Two electrons in an elliptic quantum dot

Two electrons in a trap with frequencies 1 and 1.5 have the relative Hamiltonian H = p² + ¼[x² + 2.25y²] + λ/r on ℝ², in oscillator units, with λ = 4. E₁ ≤ E₂ ≤ … are its triplet levels that are even in x and odd in y.

Bounds, including ρ, are rounded outwards (lower ones down, upper ones up). Gaps come from the printed numbers.

At λ = 0, the levels (i + ½) + 1.5(j + ½), with i even and j odd, begin with 2.75 at (0, 1), 4.75 at (2, 1), 5.75 at (0, 3), 6.75 at (4, 1), 7.75 at (2, 3) and 8.75 at (0, 5). The tangent 4/r ≥ 6/2.16 − 2r²/2.16³ takes 0.793832 off each squared trap frequency, leaving modes 0.454057 and 1.206718. So E₁ ≥ 4.814 from 2.777778 + 0.5 × 0.454057 + 1.5 × 1.206718 and E₂ ≥ 5.722 from 2.777778 + 2.5 × 0.454057 + 1.5 × 1.206718.

Trial functions are rᵏ sin lθ exp(−0.3r²), with θ the angle from the x axis and |l| ≤ k ≤ D. H sends rᵏ to (l² − k²)rᵏ⁻² + λrᵏ⁻¹ + (1.2k + 1.2)rᵏ + (0.2025 − 0.3125 cos²θ)rᵏ⁺², and between l = 1, 3 and 5, cos²θ has diagonal 1/4, 1/2, 1/2 and couplings 1/4 and 1/4.

Levels rise with λ, and if Eₙ₊₁ ≥ ρ, a state with mean η < ρ and variance σ² proves Eₙ ≥ η − σ²/(ρ − η). So start from E₆ ≥ 8.75, and raise λ while the Ritz value of E₅ (D = 28) stays under that.
λ | Ritz values just below η | η − σ²/(ρ − η) | from here on
2.4 | 4.32, 5.84, 7.09, 7.69 | 8.6950 − (1.4×10⁻¹⁷)/(8.75 − 8.6950) | E₅ ≥ 8.694
4 | 5.22, 6.52, 7.88 | 8.3047 − (7.6×10⁻¹⁷)/(8.694 − 8.3047) | E₄ ≥ 8.304

At λ = 4, take ρ = 8.304. On the lowest three Ritz vectors, each negative eigenvalue μ of H − ρ against (H − ρ)² gives one of Lehmann's lower bounds ρ + 1/μ, from E₃ down. E₁'s gap is relative to its Coulomb shift 2.47.
D | functions | E₃ | E₂ | E₁ | σ² for E₁ | gap | time
4 | 6 | [6.90, 7.97] | [6.46, 6.70] | [5.218, 5.232] | 0.031 | 0.57% | 8 ms
6 | 12 | [7.815, 7.891] | [6.501, 6.535] | [5.22188, 5.22257] | 0.0021 | 0.028% | 10 ms
8 | 20 | [7.8740, 7.8833] | [6.5193, 6.5217] | [5.222193, 5.222221] | 8.1×10⁻⁵ | 0.0011% | 10 ms
12 | 42 | [7.882514, 7.882554] | [6.5210272, 6.5210307] | [5.222210251, 5.222210271] | 5.7×10⁻⁸ | 8.1×10⁻⁷% | 20 ms
For E₁ alone, ρ = 5.722 would have served too. E₁'s trial state has weights 0.9190, 0.0783, 0.0026 in l = 1, 3, 5, and under 0.0001 in each other l.